Raising a lower bound a few operators at a time: 4 electrons in 4 orbitals of the molecule SN1B=C1

The molecule CH₂BNS (SMILES SN1B=C1). Bond lengths in Å: N–C 1.28. We keep 4 electrons in 4 atom-centred combinations of RHF/6-31G orbitals, and freeze the other 32. They are 1 = p(N), 2 = p(C), 3 = sp(B), 4 = p(B).

Let a_p and b_p remove an up and a down electron from orbital p, and E_pq = a_p†a_q + b_p†b_q. Then H = Σ h_pq E_pq + ½ Σ (pq|rs) (E_pq E_rs − δ_qr E_ps) is defined by these rounded integrals, with h_pq = h_qp and (pq|rs) = (qp|rs) = (rs|pq). Any others are set to zero. That can drop small repulsion integrals. With that and the rounding, this H is only a model of the active space. Energies are in millihartree.
h11 = −1512, h22 = −1189, h33 = −1323, h44 = −1242, h12 = −157, h14 = −99, h24 = −90
(11|11) = 743, (11|22) = 347, (11|33) = 253, (11|44) = 299, (22|22) = 624, (22|33) = 239, (22|44) = 284, (33|33) = 508, (33|44) = 450, (44|44) = 499
(12|12) = 4, (14|14) = 3, (24|24) = 3, (34|34) = 82
(11|12) = −9, (11|14) = −7, (11|24) = 4, (22|14) = 3, (22|24) = −9, (33|14) = −2, (33|24) = −8, (44|12) = 2, (44|14) = 3, (44|24) = −3
(13|34) = −3, (23|34) = −5

E₀ is the lowest energy of this finite-basis H for N↑ = 2 up and N↓ = 2 down electrons. Write u_p = a_p†a_p and d_p = b_p†b_p for the occupations. ⟨H⟩ is linear in the moments, the expectation values of normal-ordered products, which make up the reduced density matrices (RDMs). As H is real, we can take the state to be real, so that a product and its adjoint have the same moment. We also average every state over exchanging up and down, so that ⟨d1⟩ = ⟨u1⟩ and so on. Minimizing ⟨H⟩ over all values of the moments that meet a chosen set of necessary conditions is a semidefinite program, and gives a lower bound (the variational 2-RDM method, or bootstrap).

The N-representability conditions that we impose are:
- Sum rules: ⟨(N↑ − 2)X⟩ = ⟨(N↓ − 2)X⟩ = 0, where X is 1, a_p†a_q or b_p†b_q.
- Box bounds: a product of occupations has a moment between 0 and 1, and any other moment is within ±0.5.
- ⟨A†A⟩ ≥ 0 for each single operator A that is a product of one or two creators or annihilators.
- The square O†O has ⟨O†O⟩ ≥ 0 for every real combination O of the operators in a chosen basis, so that their moment matrix ⟨A†B⟩ is positive semidefinite. It has a block for each way of changing N↑ and N↓, up to exchanging them: a†a (with b†b and 1), a†b, aa, ba, a†a†, a†b†, a and a†. Complete blocks give the P (pair), Q (hole pair) and G (particle–hole) conditions.

This H is small enough to diagonalize, so we do that first. To make a trial state, we take the main kets of the exact lowest state, and optimize and round their amplitudes. This trial state, which we don't normalize, gives an upper bound. In its kets, pq creates the singlet pair a_p†b_q† + a_q†b_p†, and pp creates a_p†b_p†.
ψ = 50|11 33⟩ + 48|12 33⟩ + 22|14 33⟩ + 20|22 33⟩ + 13|24 33⟩ − 10|11 44⟩ − 9|12 44⟩ + 5|33 44⟩ − 4|22 44⟩
Its energy is U ≈ −3831.448, and its correlation energy, counted from the determinant of its most occupied natural orbitals, is 39. The orbitals hold 1.20, 0.65, 1.94 and 0.21 electrons. By the gap we mean U minus the lower bound, and by a gain or loss a rise or fall of the lower bound. We also solve with complete blocks beforehand, and use that bound and E₀ to judge our progress and decide when to stop.

We start with these operators in the basis:
Complete blocks: a†a, a†b
The bound is then −3845.94.

At each step we look for single operators or small groups that would rule out the current minimizer, and shortlist them, mainly by cheap estimates that use ψ. We try each candidate by solving again, and keep the one that raises the bound most per operator. Those that we show or work through are picked afterwards: the winner, and a sample that favours large gains and violations. Choices are made before rounding, and ties or very near ties are broken arbitrarily. Gains, losses and computed bounds follow from the rounded gaps, so a very small gain or loss shows as zero. Moments, matrix entries, weights and other diagnostics are each rounded from unrounded values, so they can disagree in the last digits, or show as zero when small. Numbers are computed in floating point unless they are called proved. Proved bounds are rounded outwards, and the windows between them come from the printed numbers, as do percentages. By the minimizer we mean the optimal moments, taken near their analytic centre if they aren't unique.

The dual solution is a certificate: it writes ⟨H⟩ as the bound plus nonnegative terms, such as weighted squares. A term's slack is its value in ψ, so the slacks add up to the gap and show where the bound, or ψ, falls short. In a tight certificate, an operator's square can therefore have a large weight only if the operator nearly annihilates ψ. A certificate's split into squares isn't unique, so squares that we quote in different places can come from different splits.

Step 1. The gap is 14.49. We try 18 candidates, and show 8.
Slack in each block or other part of the certificate, leaving out any that rounds to zero: a†a 12.1, a†b 2.4.
Terms with most slack, taking at most one from each block: the square of u1 + d1 − 0.77 u2 − 0.9 + … with weight 39 has 3.9; the square of a4†b4 − 0.82 a4†b2 − 0.69 a1†b2 + 0.63 a1†b4 + … with weight 23 has 1.4.
(a) The minimizer has ⟨a2†b2†b4a4⟩ = −0.035 (0.01 in ψ; coefficient 6 in ⟨H⟩, counting every term with this moment), ⟨u4d4⟩ = 0.012 (0.033 in ψ), ⟨u2d2⟩ = 0.03, ⟨u3d3⟩ = 0.84, ⟨a2†b2†b3a3⟩ = −0.01 and ⟨a3†b3†b4a4⟩ = −0.18. For O = b4a4 + 0.5 b2a2 + 0.2 b3a3,
⟨O†O⟩ = ⟨u4d4⟩ + 0.25⟨u2d2⟩ + 0.04⟨u3d3⟩ + ⟨a2†b2†b4a4⟩ + 0.4⟨a3†b3†b4a4⟩ + 0.2⟨a2†b2†b3a3⟩ = 0.012 + 0.008 + 0.034 − 0.035 − 0.072 − 0.002 = −0.055, against 0.031 in ψ.
Adding b2a2, b3a3 and b4a4 gains 5.07.
(b) The minimizer has ⟨u4⟩ = 0.134 (0.105 in ψ) and ⟨a2†a4⟩ = 0.166 (0.151 in ψ; coefficient −360 in ⟨H⟩). For A = a1†a2†, B = a1†a4† and C = a2†a4†,
⟨A†A⟩ = 1 − ⟨u1⟩ − ⟨u2⟩ + ⟨u1u2⟩ = 0.092
⟨A†B⟩ = −⟨a2†a4⟩ + ⟨u1a2†a4⟩ = −0.1662, ⟨B†B⟩ = 1 − ⟨u1⟩ − ⟨u4⟩ + ⟨u1u4⟩ = 0.281
⟨A†C⟩ = ⟨a1†a4⟩ − ⟨u2a1†a4⟩ = 0.218, ⟨B†C⟩ = −⟨a1†a2⟩ + ⟨u4a1†a2⟩ = −0.390, ⟨C†C⟩ = 1 − ⟨u2⟩ − ⟨u4⟩ + ⟨u2u4⟩ = 0.55
So O = A + B + 0.3C has ⟨O†O⟩ = −0.013, against 0.019 in ψ.
Adding a1†a2†, a1†a4† and a2†a4† gains 1.08.
(c) The minimizer has ⟨a3†b3†b4a4⟩ = −0.176 (−0.158 in ψ; coefficient 164 in ⟨H⟩). For O = b4a4 + 0.2 b3a3,
⟨O†O⟩ = ⟨u4d4⟩ + 0.04⟨u3d3⟩ + 0.4⟨a3†b3†b4a4⟩ = 0.012 + 0.034 − 0.070 = −0.024, against 0.0087 in ψ.
Adding b3a3 and b4a4 gains 4.54.
Gains from other candidates: a3a1, a3a2 and a4a3 → 1.08; a3a2 and a4a3 → 0.54; b2a1 and b2a2 → 2.35; a1†a2† and a1†a4† → 0.54; a3†b3† and a4†b4† → 3.02.
We keep b3a3 and b4a4. To see why b4a4 and b3a3 go together, note that b4a4|12 44⟩ = b3a3|12 33⟩. These kets have amplitudes −9 and 48 in ψ, so they cancel in b4a4 + 0.19 b3a3. Its square averages to 0.0080 in ψ, against 0.033 for b4a4 alone. The new certificate has b3a3 in the square of b4a4 + 0.21 b3a3, with weight 252, and its cross terms with b3a3 supply 103 of the coefficient 164 of ⟨a3†b3†b4a4⟩ in ⟨H⟩.

In tables, O combines the new operators, and perhaps some already in the basis, so that its square has a negative average at the minimizer.

Step 2. The gap is 9.95. We try 21 candidates, and show 9.
Slack by part: a†a 4.8, a†b 2.9, ba 2.3.
Terms with most slack: the square of u1 + d1 + 0.42 u2 − 1.58 + … with weight 329 has 2.4; the square of b4a4 + 0.21 b3a3 with weight 252 has 2.3; the square of a4†b4 − 0.59 a4†b2 − 0.42 a1†b2 − 0.27 a2†b2 + … with weight 162 has 1.6.
The off-diagonal moments that lower the minimizer's energy most, relative to ψ, are ⟨a1†a4⟩ = 0.215 (0.201 in ψ; coefficient −396 in ⟨H⟩), ⟨a2†a4⟩ = 0.164 (0.151 in ψ; coefficient −360 in ⟨H⟩), ⟨a3†b3†b4a4⟩ = −0.175 (−0.158 in ψ; coefficient 164 in ⟨H⟩) and ⟨a3†b4†b3a4⟩ = −0.013 (0.000 in ψ; coefficient 164 in ⟨H⟩).
The minimizer has ⟨a2†b2†b4a4⟩ = −0.021 (0.011 in ψ; coefficient 6 in ⟨H⟩), ⟨a1†b1†b4a4⟩ = −0.029 (0.03 in ψ; coefficient 6 in ⟨H⟩), ⟨a1†b1†b2a2⟩ = 0.080 (0.114 in ψ; coefficient 8 in ⟨H⟩), ⟨u1d1⟩ = 0.28, ⟨u1d2⟩ = 0.261, ⟨u2d2⟩ = 0.033, ⟨u4d4⟩ = 0.04, ⟨d1a1†a2⟩ = 0.256, ⟨d2a1†a2⟩ = 0.109 and ⟨a1†b2†b4a4⟩ = 0.002. For O = b2a2 − 0.8 b2a1 + 0.6 b4a4 + 0.4 b1a1,
⟨O†O⟩ = ⟨u2d2⟩ + 0.64⟨u1d2⟩ + 0.36⟨u4d4⟩ + 0.16⟨u1d1⟩ − 1.6⟨d2a1†a2⟩ + 1.2⟨a2†b2†b4a4⟩ + 0.8⟨a1†b1†b2a2⟩ − 0.96⟨a1†b2†b4a4⟩ − 0.64⟨d1a1†a2⟩ + 0.48⟨a1†b1†b4a4⟩ = 0.259 (diagonal) − 0.315 (cross terms) = −0.056, against 0.013 in ψ.
Adding b1a1, b2a1 and b2a2 gains 2.78, and separately they gain 0.40, 0.01 and 0.53.
Other candidates:
add | O | ⟨O†O⟩ | in ψ | gain
a3a2, a4a3 | a4a3 + 0.6 a3a2 | −0.0059 | 0.0060 | 0.37
b1a1 | b4a4 + 0.2 b3a3 + 0.1 b1a1 | −0.0038 | 0.017 | 0.40
b1a1, b1a2, b2a2 | b2a2 − 0.8 b1a2 + 0.6 b4a4 + 0.4 b1a1 | −0.058 | 0.013 | 2.78
b2a1, b2a2 | b2a2 − 0.4 b2a1 + 0.4 b4a4 | −0.024 | 0.0058 | 2.15
b1a2, b2a2 | b2a2 − 0.4 b1a2 + 0.4 b4a4 | −0.024 | 0.0058 | 2.15
a1†a2†, a1†a4† | a1†a2† + 0.6 a1†a4† | −0.0059 | 0.0060 | 0.37
a1†b1†, a3†b3†, a4†b4† | a3†b3† + 0.3 a1†b1† + 0.2 a4†b4† | −0.033 | 0.0078 | 2.10
a3†b3†, a4†b4† | a3†b3† + 0.2 a4†b4† | −0.024 | 0.0001 | 2.10
We keep b2a1 and b2a2. Note that b2a2|22 33⟩ = b2a1|12 33⟩. These kets have amplitudes 20 and 48 in ψ, so they cancel in b2a2 − 0.42 b2a1. Its square averages to 0.00001 in ψ, against 0.046 for b2a2 alone. The new certificate has b2a1 in the square of b2a2 − 0.4 b2a1 + 0.1 b4a4 + …, with weight 224.

Step 3. The gap is 7.80. We try 12 candidates, and show 10.
(a) The minimizer has ⟨u3d3⟩ = 0.846 (0.97 in ψ), ⟨u3⟩ = 0.917, ⟨u4⟩ = 0.13, ⟨u4d4⟩ = 0.03 and ⟨a3†b3†b4a4⟩ = −0.162. For O = a3†b3† + 0.2 a4†b4†,
⟨O†O⟩ = [1 − 2⟨u3⟩ + ⟨u3d3⟩] + 0.04[1 − 2⟨u4⟩ + ⟨u4d4⟩] + 0.4⟨a3†b3†b4a4⟩ = 0.012 + 0.031 − 0.065 = −0.022, against 0.0001 in ψ.
Adding a3†b3† and a4†b4† gains 1.14.
(b) The minimizer has ⟨d2a2†a4⟩ = 0.0419 (0.029 in ψ; coefficient −36 in ⟨H⟩), ⟨u1d2⟩ = 0.269, ⟨u2d2⟩ = 0.0438, ⟨u2d4⟩ = 0.051, ⟨d2a1†a2⟩ = 0.1083 and ⟨a1†b2†b4a2⟩ = 0.083. For O = b2a2 − 0.3 b2a1 − 0.3 b4a2,
⟨O†O⟩ = ⟨u2d2⟩ + 0.09⟨u1d2⟩ + 0.09⟨u2d4⟩ − 0.6⟨d2a1†a2⟩ − 0.6⟨d2a2†a4⟩ + 0.18⟨a1†b2†b4a2⟩ = 0.0438 + 0.0242 + 0.0046 − 0.0650 − 0.0251 + 0.0149 = −0.0026, against 0.0015 in ψ.
Adding b4a2 gains 0.65.
(c) The minimizer has ⟨u3a2†a4⟩ = 0.163 (0.151 in ψ; coefficient −12 in ⟨H⟩), ⟨u2u3⟩ = 0.291 (0.315 in ψ) and ⟨u3u4⟩ = 0.082. For O = a4a3 + 0.5 a3a2,
⟨O†O⟩ = ⟨u3u4⟩ + 0.25⟨u2u3⟩ − ⟨u3a2†a4⟩ = 0.0820 + 0.0728 − 0.1630 = −0.0082, against 0.0017 in ψ.
Adding a3a2 and a4a3 gains 1.03.
Gains from other candidates: b1a1 → 0.63; b1a1 and b1a2 → 1.21; b4a1 → 0.29; b1a2 → 0.56; b2a4 → 0.53; a1†a2† and a1†a4† → 1.03; a1†a2† and a2†a4† → 0.10.
We keep b4a2, which takes a pair from p(C) and p(B). The new certificate has b4a2 in the square of b2a2 + 0.75 b4a4 − 0.34 b4a2 + 0.14 b3a3 + …, with weight 179, and its cross terms with b4a2 supply −16 of the coefficient −20 of ⟨a2†b4†b3a3⟩ in ⟨H⟩.

Step 4. The gap is 7.15. We try 11 candidates, and show 7.
Slack by part: a†a 4.1, a†b 1.1, ba 2.0.
Off the diagonal, the energy is lowered most by ⟨a1†a4⟩ = 0.213 (0.201 in ψ; coefficient −396 in ⟨H⟩), ⟨a2†a4⟩ = 0.162 (0.151 in ψ; coefficient −360 in ⟨H⟩), ⟨a3†b4†b3a4⟩ = −0.016 (0.000 in ψ; coefficient 164 in ⟨H⟩) and ⟨a3†b3†b4a4⟩ = −0.163 (−0.158 in ψ; coefficient 164 in ⟨H⟩).
The minimizer has ⟨u2⟩ = 0.345 (0.326 in ψ) and ⟨a1†a4⟩ = 0.213 (0.201 in ψ; coefficient −396 in ⟨H⟩). For A = a1†a2† and B = a2†a4†,
⟨A†A⟩ = 1 − ⟨u1⟩ − ⟨u2⟩ + ⟨u1u2⟩ = 0.0813
⟨A†B⟩ = ⟨a1†a4⟩ − ⟨u2a1†a4⟩ = 0.2135, ⟨B†B⟩ = 1 − ⟨u2⟩ − ⟨u4⟩ + ⟨u2u4⟩ = 0.548
So O = A − 0.4B has ⟨O†O⟩ = −0.0018, against 0.0062 in ψ.
Adding a1†a2† and a2†a4† gains 0.07.
Other candidates:
add | O | ⟨O†O⟩ | in ψ | gain
b1a1 | b2a2 − 0.8 b2a1 + 0.4 b1a1 | −0.0069 | 0.00035 | 0.49
b1a1, b1a2 | b2a2 + 0.6 b1a1 − 0.5 b2a1 − 0.5 b1a2 | −0.022 | 0.0005 | 0.90
b1a2 | b2a2 − 0.2 b2a1 − 0.2 b1a2 | −0.00090 | 0.000088 | 0.38
b1a4 | b4a4 − 0.3 b1a4 + 0.2 b3a3 + 0.13 b2a1 | −0.0018 | 0.0055 | 0.21
a1†a2†, a1†a4† | a1†a2† + 0.5 a1†a4† | −0.0068 | 0.0017 | 0.98
a3†b3†, a4†b4† | a3†b3† + 0.2 a4†b4† | −0.022 | 0.0001 | 0.94
We keep b1a1, which takes a pair from p(N). The operator b1a1 − 1.4 b2a1 takes an electron from the antibonding combination of p(N) and p(C), φ1 − 1.4φ2 (where φ_p is orbital p), which holds only 0.03 down electrons. So its square averages to only 0.033 in ψ, against 0.29 for b1a1 alone. The new certificate has b1a1 in the square of b2a2 − 0.5 b2a1 − 0.21 b4a2 + 0.17 b1a1 + …, with weight 200, and its cross terms with b1a1 supply −34 of the coefficient −36 of ⟨d1a1†a2⟩ in ⟨H⟩.

Step 5. The gap is 6.66. We try 11 candidates, and show 8.
add | O | ⟨O†O⟩ | in ψ | gain
a3a2, a4a3 | a4a3 + 0.5 a3a2 | −0.0066 | 0.0017 | 0.84
b4a1 | b4a4 − 0.4 b4a1 + 0.2 b1a1 + 0.2 b3a3 | −0.0043 | 0.0074 | 0.61
b4a1, b1a4 | b4a4 + 0.4 b1a1 − 0.4 b4a1 − 0.4 b1a4 + 0.2 b3a3 | −0.010 | 0.0073 | 0.92
b1a2 | b2a2 + 0.4 b1a1 − 0.4 b2a1 − 0.4 b1a2 | −0.0035 | 0.00035 | 0.41
b1a4 | b4a4 − 0.4 b1a4 + 0.2 b1a1 + 0.2 b3a3 | −0.0043 | 0.0074 | 0.59
a1†a2†, a1†a4† | a1†a2† + 0.5 a1†a4† | −0.0066 | 0.0017 | 0.84
a1†a2†, a2†a4† | a1†a2† − 0.4 a2†a4† | −0.0017 | 0.0062 | 0.06
a3†b3†, a4†b4† | a3†b3† + 0.2 a4†b4† | −0.013 | 0.0001 | 0.59
We keep b4a1, which takes a pair from p(N) and p(B). The operator b4a1 − 0.5 b2a1 takes an electron from the combination of orbitals φ4 − 0.5φ2, which holds only 0.03 down electrons. So its square averages to only 0.023 in ψ, against 0.073 for b4a1 alone. The new certificate has b4a1 in the square of b4a4 − 0.26 b4a1 + 0.2 b3a3 + 0.16 b2a1 + …, with weight 237.

Step 6. The gap is 6.05. We try 8 candidates, and show 7.
Terms with most slack: the square of u1 + d1 + 0.74 u2 − 1.95 + … with weight 327 has 2.7; the square of b4a4 − 0.26 b4a1 + 0.25 b2a2 − 0.22 b4a2 + … with weight 237 has 1.6.
add | O | ⟨O†O⟩ | in ψ | gain
a3a2, a4a3 | a4a3 + 0.5 a3a2 | −0.0057 | 0.0017 | 0.60
b1a2 | b2a2 + 0.5 b1a1 − 0.5 b1a2 − 0.46 b2a1 | −0.0056 | 0.00014 | 0.46
b1a4 | b4a4 − 0.4 b4a1 − 0.4 b1a4 + 0.35 b1a1 + 0.2 b3a3 | −0.0028 | 0.0037 | 0.31
b2a4 | b4a4 + 0.8 b2a2 − 0.5 b4a2 − 0.5 b2a4 + 0.2 b3a3 | −0.0038 | 0.0077 | 0.30
a1†a2†, a1†a4† | a1†a2† + 0.5 a1†a4† | −0.0057 | 0.0017 | 0.60
a1†a2†, a2†a4† | a1†a2† − 0.4 a2†a4† | −0.0019 | 0.0062 | 0.08
a3†b3†, a4†b4† | a3†b3† + 0.2 a4†b4† | −0.017 | 0.0001 | 0.75
We keep b1a2, which takes a pair from p(N) and p(C). The operator b1a2 − 0.7 b1a1 takes an electron from the antibonding combination of p(C) and p(N), φ2 − 0.7φ1, which holds only 0.03 up electrons. So its square averages to only 0.019 in ψ, against 0.26 for b1a2 alone. The new certificate has b1a2 in the square of b2a2 − 0.31 b2a1 − 0.29 b1a2 + 0.18 b1a1 + …, with weight 175, and its cross terms with b1a2 supply −18 of the coefficient −36 of ⟨d1a1†a2⟩ in ⟨H⟩.

Step 7. The gap is 5.59. We try 8 candidates, and show 4.
add | O | ⟨O†O⟩ | in ψ | gain
a3a1, a4a3 | a4a3 + 0.38 a3a1 | −0.00077 | 0.0052 | 0.01
b1a4 | b4a4 − 0.4 b4a1 − 0.4 b1a4 + 0.34 b1a1 + 0.22 b3a3 | −0.0027 | 0.0036 | 0.36
a1†a2†, a1†a4† | a1†a2† + 0.5 a1†a4† | −0.0050 | 0.0017 | 0.45
a3†b3†, a4†b4† | a3†b3† + 0.2 a4†b4† | −0.011 | 0.0001 | 0.54
We keep b1a4, which takes a pair from p(N) and p(B). The operator b1a4 − 0.5 b1a2 takes an electron from the combination of orbitals φ4 − 0.5φ2, which holds only 0.03 up electrons. So its square averages to only 0.023 in ψ, against 0.073 for b1a4 alone. The new certificate has b1a4 in the square of b4a4 − 0.22 b4a2 + 0.21 b3a3 − 0.19 b1a4 + 0.13 b1a2 + …, with weight 230.

Step 8. The gap is 5.23. We try 6 candidates.
Off the diagonal, the energy is lowered most by ⟨a1†a4⟩ = 0.211 (0.201 in ψ; coefficient −396 in ⟨H⟩), ⟨a3†b4†b3a4⟩ = −0.016 (0.000 in ψ; coefficient 164 in ⟨H⟩) and ⟨a2†a4⟩ = 0.158 (0.151 in ψ; coefficient −360 in ⟨H⟩).
add | O | ⟨O†O⟩ | in ψ | gain
a3a1, a4a3 | a4a3 + 0.38 a3a1 | −0.00056 | 0.0052 | 0.00
a3a2, a4a3 | a4a3 + 0.5 a3a2 | −0.0049 | 0.0017 | 0.46
b2a4 | b4a4 + 0.8 b2a2 − 0.5 b4a2 − 0.5 b2a4 + 0.2 b3a3 | −0.0039 | 0.0077 | 0.31
a1†a2†, a1†a4† | a1†a2† + 0.5 a1†a4† | −0.0049 | 0.0017 | 0.46
a1†a2†, a2†a4† | a1†a2† − 0.38 a2†a4† | −0.00056 | 0.0052 | 0.00
a3†b3†, a4†b4† | a3†b3† + 0.2 a4†b4† | −0.010 | 0.0001 | 0.40
We keep b2a4, which takes a pair from p(C) and p(B).

Step 9. The gap is 4.92. We try 6 candidates, and show 4.
Slack by part: a†a 3.18, a†b 0.58, ba 1.16.
(a) The minimizer has ⟨u2⟩ = 0.336 (0.326 in ψ) and ⟨a2†a4⟩ = 0.158 (0.151 in ψ; coefficient −360 in ⟨H⟩). For A = a1†a2† and B = a1†a4†,
⟨A†A⟩ = 1 − ⟨u1⟩ − ⟨u2⟩ + ⟨u1u2⟩ = 0.0789
⟨A†B⟩ = −⟨a2†a4⟩ + ⟨u1a2†a4⟩ = −0.1576, ⟨B†B⟩ = 1 − ⟨u1⟩ − ⟨u4⟩ + ⟨u1u4⟩ = 0.297
So O = A + 0.5B has ⟨O†O⟩ = −0.0045, against 0.0017 in ψ.
Adding a1†a2† and a1†a4† gains 0.37.
(b) The minimizer has ⟨u3d3⟩ = 0.89 (0.97 in ψ). For A = a3†b3† and B = a4†b4†,
⟨A†A⟩ = 1 − 2⟨u3⟩ + ⟨u3d3⟩ = 0.019
⟨A†B⟩ = ⟨a3†b3†b4a4⟩ = −0.156, ⟨B†B⟩ = 1 − 2⟨u4⟩ + ⟨u4d4⟩ = 0.78
So O = A + 0.2B has ⟨O†O⟩ = −0.012, against 0.0001 in ψ.
Adding a3†b3† and a4†b4† gains 0.41.
(c) The minimizer has ⟨u3a2†a4⟩ = 0.1576 (0.151 in ψ; coefficient −12 in ⟨H⟩), ⟨u2u3⟩ = 0.297 (0.315 in ψ) and ⟨u3u4⟩ = 0.0789. For O = a4a3 + 0.5 a3a2,
⟨O†O⟩ = ⟨u3u4⟩ + 0.25⟨u2u3⟩ − ⟨u3a2†a4⟩ = 0.0789 + 0.0743 − 0.1576 = −0.0044, against 0.0017 in ψ.
Adding a3a2 and a4a3 gains 0.37.
Gains from other candidates: a1†a2† and a2†a4† → 0.01.
We keep a3†b3† and a4†b4†. Note that a3†b3†|12 44⟩ = a4†b4†|12 33⟩. These kets have amplitudes −9 and 48 in ψ, so they cancel in a3†b3† + 0.19 a4†b4†. Its square averages to 0.00003 in ψ, against 0.030 for a3†b3† alone. The new certificate has a4†b4† in the square of a3†b3† + 0.2 a4†b4†, with weight 68, and its cross terms with a4†b4† supply 28 of the coefficient 164 of ⟨a3†b3†b4a4⟩ in ⟨H⟩.

Step 10. The gap is 4.51. We try 15 candidates, and show 6.
Terms with most slack: the square of u1 + d1 + 0.75 u2 − 1.9 + … with weight 293 has 1.5; the square of b4a4 + 0.24 b2a2 + 0.2 b3a3 − 0.17 b4a1 + … with weight 258 has 1.0; the square of a1†b3 + 0.73 a2†b3 + 0.49 a3†b2 + 0.46 a4†b3 + … with weight 14 has 0.7.
add | O | ⟨O†O⟩ | in ψ | gain
a1†a2†, a1†a4† | a1†a2† + 0.5 a1†a4† | −0.0050 | 0.0017 | 0.54
a1†b1† | a3†b3† + 0.2 a4†b4† − 0.06 a1†b1† | −0.00027 | 0.00039 | 0.01
a1†b1†, a1†b2†, a1†b4† | a1†b1† + 0.4 a1†b2† + 0.24 a1†b4† | −0.0053 | 0.0024 | 1.68
a1†b2† | a3†b3† + 0.2 a4†b4† + 0.05 a1†b2† | −0.00082 | 0.0010 | 0.05
a2†b1† | a3†b3† + 0.2 a4†b4† + 0.05 a2†b1† | −0.00082 | 0.0010 | 0.05
a2†b2† | a3†b3† + 0.2 a4†b4† − 0.05 a2†b2† | −0.00077 | 0.0011 | 0.04
We keep a1†b1†, a1†b2† and a1†b4†. The new certificate has a1†b4† in the square of a1†b1† + 0.44 a1†b2† + 0.29 a1†b4† + 0.05 a4†b4† + …, with weight 487, and its cross terms with a1†b4† supply −297 of the coefficient −396 of ⟨a1†a4⟩ in ⟨H⟩.

Step 11. The gap is 2.834. We try 12 candidates, and show 7.
Slack by part: a†a 0.94, a†b 0.40, ba 0.43, a†b† 1.06.
Terms with most slack: the square of a1†b1† + 0.44 a1†b2† + 0.29 a1†b4† + 0.05 a4†b4† + … with weight 484 has 1.0; the square of u2 + d2 + 0.78 u1 − 1.78 + … with weight 166 has 0.5; the square of a2†b1 + 0.9 a1†b1 + 0.68 a4†b1 − 0.36 a4†b4 + … with weight 116 has 0.31.
add | O | ⟨O†O⟩ | in ψ | gain
a3a1, a3a2, a4a3 | a4a3 + 0.3 a3a2 + 0.16 a3a1 | −0.00012 | 0.00071 | 0.002
a1†a2†, a1†a4†, a2†a4† | a1†a2† + 0.3 a1†a4† − 0.16 a2†a4† | −0.00012 | 0.00071 | 0.002
a2†b1†, a2†b2† | a3†b3† − 0.5 a2†b1† − 0.5 a2†b2† + 0.3 a1†b4† + 0.3 a4†b4† | −0.0050 | 0.0078 | 0.760
a2†b1†, a2†b2†, a4†b2† | a3†b3† − 0.8 a1†b2† − 0.7 a2†b2† − 0.3 a4†b2† + 0.2 a4†b4† + 0.06 a2†b1† | −0.0084 | 0.0053 | 0.801
a2†b2† | a1†b1† + 0.6 a1†b2† + 0.28 a1†b4† − 0.2 a3†b3† + 0.14 a2†b2† | −0.0020 | 0.0023 | 0.742
a4†b1† | a1†b1† + 0.4 a1†b2† + 0.3 a1†b4† + 0.1 a4†b1† + 0.06 a4†b4† | −0.0015 | 0.0015 | 0.598
a4†b2† | a1†b1† + 0.4 a1†b2† + 0.3 a1†b4† − 0.05 a4†b2† + 0.03 a4†b4† | −0.0012 | 0.0018 | 0.576
We keep a2†b2†, which puts a pair into p(C).

With 16 operators added, the bound is −3833.540 and the gap is 2.092. We stop here, because little is left to gain in this way.

Gains from completing one block: aa → 0.001; ba → 0.024; a†a† → 0.001; a†b† → 0.368.
Completing every block, which gives all of P, Q and G, would leave a gap of 1.706. Adding the T1 and T2 conditions as well, ⟨O†O + OO†⟩ ≥ 0 for every cubic O, would leave 0.144.

To see which of the first 10 choices still matter, we take each out of the final basis in turn:
operators | gain when added | loss if removed now
b3a3, b4a4 | 4.54 | 0.682
b2a1, b2a2 | 2.15 | 1.63
b4a2 | 0.65 | 0.149
b1a1 | 0.49 | 0.321
b4a1 | 0.61 | 0.220
b1a2 | 0.46 | 0.221
b1a4 | 0.36 | 0.220
b2a4 | 0.31 | 0.149
a3†b3†, a4†b4† | 0.41 | 1.43
a1†b1†, a1†b2†, a1†b4† | 1.68 | 2.38

The sum-of-squares certificate for the conditions that we chose, rounded to rational numbers and verified in exact arithmetic, proves E₀ ≥ −3833.541. These are some of its main squares:
weight | operator | slack
507 | a1†b1† + 0.53 a1†b2† + 0.27 a1†b4† + 0.09 a2†b2† + … | 0.62
186 | a2†b1 + 0.93 a1†b1 + 0.57 a4†b1 − 0.17 a4†b2 + … | 0.23
166 | a4†b4 − 0.23 a4†b2 − 0.2 a4†b1 − 0.18 a1†b4 + … | 0.05
147 | d2 + 0.97 u2 + 0.86 d1 − 1.82 + … | 0.31
89 | b1a1 − 0.48 b2a1 − 0.48 b1a2 − 0.14 b4a1 + … | 0.05
19 | u1 − 0.82 b2†b1 + 0.82 a2†a1 − 0.76 d1 + … | 0.01

With the trial state, we have proved −3833.541 ≤ E₀ ≤ −3831.447, a window of 2.094, or 5.4% of ψ's correlation energy. Our earlier diagonalization gave E₀ ≈ −3831.591, so the lower bound is off by 1.950 and the upper by 0.144.